An electron in a plane with charges 2 and −3 at a separation of 0.6: a short moment bootstrap, with its complete proof

An electron moves in the xz plane around two fixed point charges on the z axis: A, of charge 2, at z = −0.3, and B, of charge −3, at z = 0.3. Its distances are a from A and b from B. E is the ground-state energy. In atomic units, without the constant Coulomb energy between A and B,
  H = −∇²/2 + V, with V = 3/b − 2/a.
A large variational calculation gives E ≈ −3.03435 (computed), and the continuum starts at 0. The task is to bound E from below without a basis set, by a proof that can be checked by hand.

Use the elliptic coordinates λ = 5(a + b)/3 and μ = 5(a − b)/3, and let p = λ² − μ², so that λ ≥ 1, −1 ≤ μ ≤ 1 and V = 10λ/(3p) + 50μ/(3p). The lowest state is unique and has no nodes, so it is a function of λ and μ. With Δ = ∇²,
  |∇λ|² = 100(λ² − 1)/(9p), |∇μ|² = 100(1 − μ²)/(9p), ∇λ·∇μ = 0, Δλ = 100λ/(9p), Δμ = −100μ/(9p).

Let ψ be the lowest state, ⟨X⟩ the mean of X with weight |ψ|², and g = ∇ ln ψ. For any function f, ⟨f(H − E)⟩ = 0, which after integrating by parts reads
  ⟨f|g|²/2 + f(V − E) − Δf/4⟩ = 0.
For any vector field Y, integrating by parts gives
  ⟨Y·g + div Y/2⟩ = 0,
where div(h∇v) = ∇h·∇v + hΔv. Here Y and ∇f must stay bounded near the charges, have no jumps, and grow at most like a power, so that no boundary term is left. The bootstrap keeps a few of these identities, forgets that they come from a wave function, and allows any probability distribution of the configuration and of g that satisfies them. The bound is the lowest energy of any allowed distribution. An identity that this distribution already satisfies can't improve it alone. One that it violates may not either, if other distributions tie with it. To prove a bound, add the identities with multipliers, so that f and Y become sums. Completing the square in g gives
  ⟨f(V − E) − Δf/4 + div Y/2 − |Y|²/(2f)⟩ ≤ 0, provided that f ≥ 0.
So if the function in these brackets is nowhere negative with E₀ in place of E, then (E − E₀)⟨f⟩ ≥ 0, and E ≥ E₀. “Proved” means that this was verified rigorously for all configurations by Bernstein subdivision. Proved bounds are rounded outwards. Limits are for ε → 0⁺, and a vanishing probability can still add to a mean that is large there. The distributions are rounded, so they meet even the kept identities only to within about 3% of their terms.

Each round scans a list of 18 simple identities for single additions, taking each f with its matching Y. It also looks for groups, by adding all the identities up to some degree and, if they gain, dropping the least useful in turn. It sets aside additions that gain too little, are numerically doubtful, or would bring more than 6 new identities or 10 in all. Of the rest it keeps the one with the largest estimate of ln(old gap/new gap)/(n + 1), even if another has a better bound. Here n is the number of identities added, and the gap is to the computed E. Any other additions shown are picked afterwards, and only if their bounds are worse and don't nearly tie. The tests on the distributions also come afterwards, and play no part in the choice.

Start with (1) and (2):
  (1) f = 1: ⟨|g|²⟩/2 + 10⟨λ/p⟩/3 + 50⟨μ/p⟩/3 − E = 0.
  (2) Y = ∇λ: ⟨∇λ·g⟩ + 50⟨λ/p⟩/9 = 0.
With f = 1 and Y = 2.4∇λ, E ≥ −32 is proved.
The allowed distribution with the lowest energy is about this one (computed), which no wave function has:
  probability 1 at λ = 1/ε + 1, μ = 0 (far away, in the midplane), with g = −2.4∇λ
  probability 9.6ε at λ = 1, μ = ε − 1 (at A), with g = −2.4∇λ

Round 1. Some of the candidate identities, tested on this distribution with E = −32:
  (3) Y = ∇μ: ⟨∇μ·g⟩ − 50⟨μ/p⟩/9 = 0.
    Here the left side is 0 + 26.7 ≈ 26.7.
  (4) f = μ: ⟨μ|g|²⟩/2 + 25⟨μ/p⟩/9 + 10⟨λμ/p⟩/3 + 50⟨μ²/p⟩/3 − E⟨μ⟩ = 0.
    Here the left side is 0 − 13.3 − 16.0 + 80.0 + 0 ≈ 50.7.
  (5) Y = μ∇λ: ⟨μ∇λ·g⟩ + 50⟨λμ/p⟩/9 = 0.
    Here the left side is 0 − 26.7 ≈ −26.7.
  (6) Y = μ∇μ: ⟨μ∇μ·g⟩ + 50⟨1/p⟩/9 − 100⟨μ²/p⟩/9 = 0.
    Here the left side is 0 + 26.7 − 53.3 ≈ −26.6.
  (7) f = λ: ⟨λ|g|²⟩/2 − 25⟨λ/p⟩/9 + 10⟨λ²/p⟩/3 + 50⟨λμ/p⟩/3 − E⟨λ⟩ = 0.
    Here the left side tends to +∞.
Adding identities to those kept so far would give (computed):
  (4) and (5): E ≥ −25.9
  (6): E ≥ −8.9
  (3) and (7): E ≥ −3.7
Keep (3) and (7). Leaving one of them out would give, for example (computed):
  (3) alone: E ≥ −5.7
  (7) alone: E ≥ −24.8
With none left out, the optimum is near f = 1 + 0.114λ and Y = 1.32∇λ + 1.47∇μ.
The search goes on, and adds identities in three more rounds. A short proof is then sought for each round in turn, from the last back, and this is the latest round that gives one. The best bound proved along the way, by Bernstein subdivision, is E ≥ −3.136, with f = 1 + 0.136λ − 0.264μ − 0.21μ² and Y = (1.302 − 0.24μ − 0.18μ²)∇λ + (1.571 + 0.2λ − 0.13μ²)∇μ.

No short proof is found for E₀ = −3.8, so settle for E₀ = −4. Try larger and larger scales for the multipliers, rounding them to whole numbers one at a time and optimizing the rest again. The shortest proof found has f = 11 + λ and Y = 14∇λ + 16∇μ. Then
  Δf = 100λ/(9p)
  div Y = 200(7λ − 8μ)/(9p)
  |Y|² = 19600(λ² − 1)/(9p) + 25600(1 − μ²)/(9p)
  U = f(V − E₀) − Δf/4 + div Y/2 = (1005λ + 850μ + 396p + 30λ² + 150λμ + 36λp)/(9p)
No term of f is negative, so it remains to show that 2fU ≥ |Y|². Multiply by D = 9(λ² − μ²), which is positive:
  2DU = 2010λ + 1700μ + 852λ² + 300λμ − 792μ² + 72λ³ − 72λμ²
  D|Y|² = 6000 + 19600λ² − 25600μ²
  N = D(2fU − |Y|²) = −6000 + 22110λ + 18700μ − 8218λ² + 5000λμ + 16888μ² + 1644λ³ + 300λ²μ − 1584λμ² + 72λ⁴ − 72λ²μ²
N/(Df²) is lowest near λ = 1, μ = −0.77, so try simple squares, including some that are small there, along with factors that can't be negative in any configuration, and choose among them by linear programming:
  N = 170(7 − 3λ)²(λ − 1) + 187(7 + 9μ)² + 2(115 + 57λ² + 87λμ²)(λ − 1) + 438(1 + μ) + (1 − μ²)(1741 + 331λ + 65λ² + 65λ³)(λ − 1) + 100(1 + μ)(53 + 3λ)(λ − 1) + 7λ⁴ + 20λ²μ² + 65λ⁴μ²
In the final forms, every term is a product of squares and of factors that are nonnegative in the allowed ranges, so N ≥ 0 everywhere, and E ≥ −4.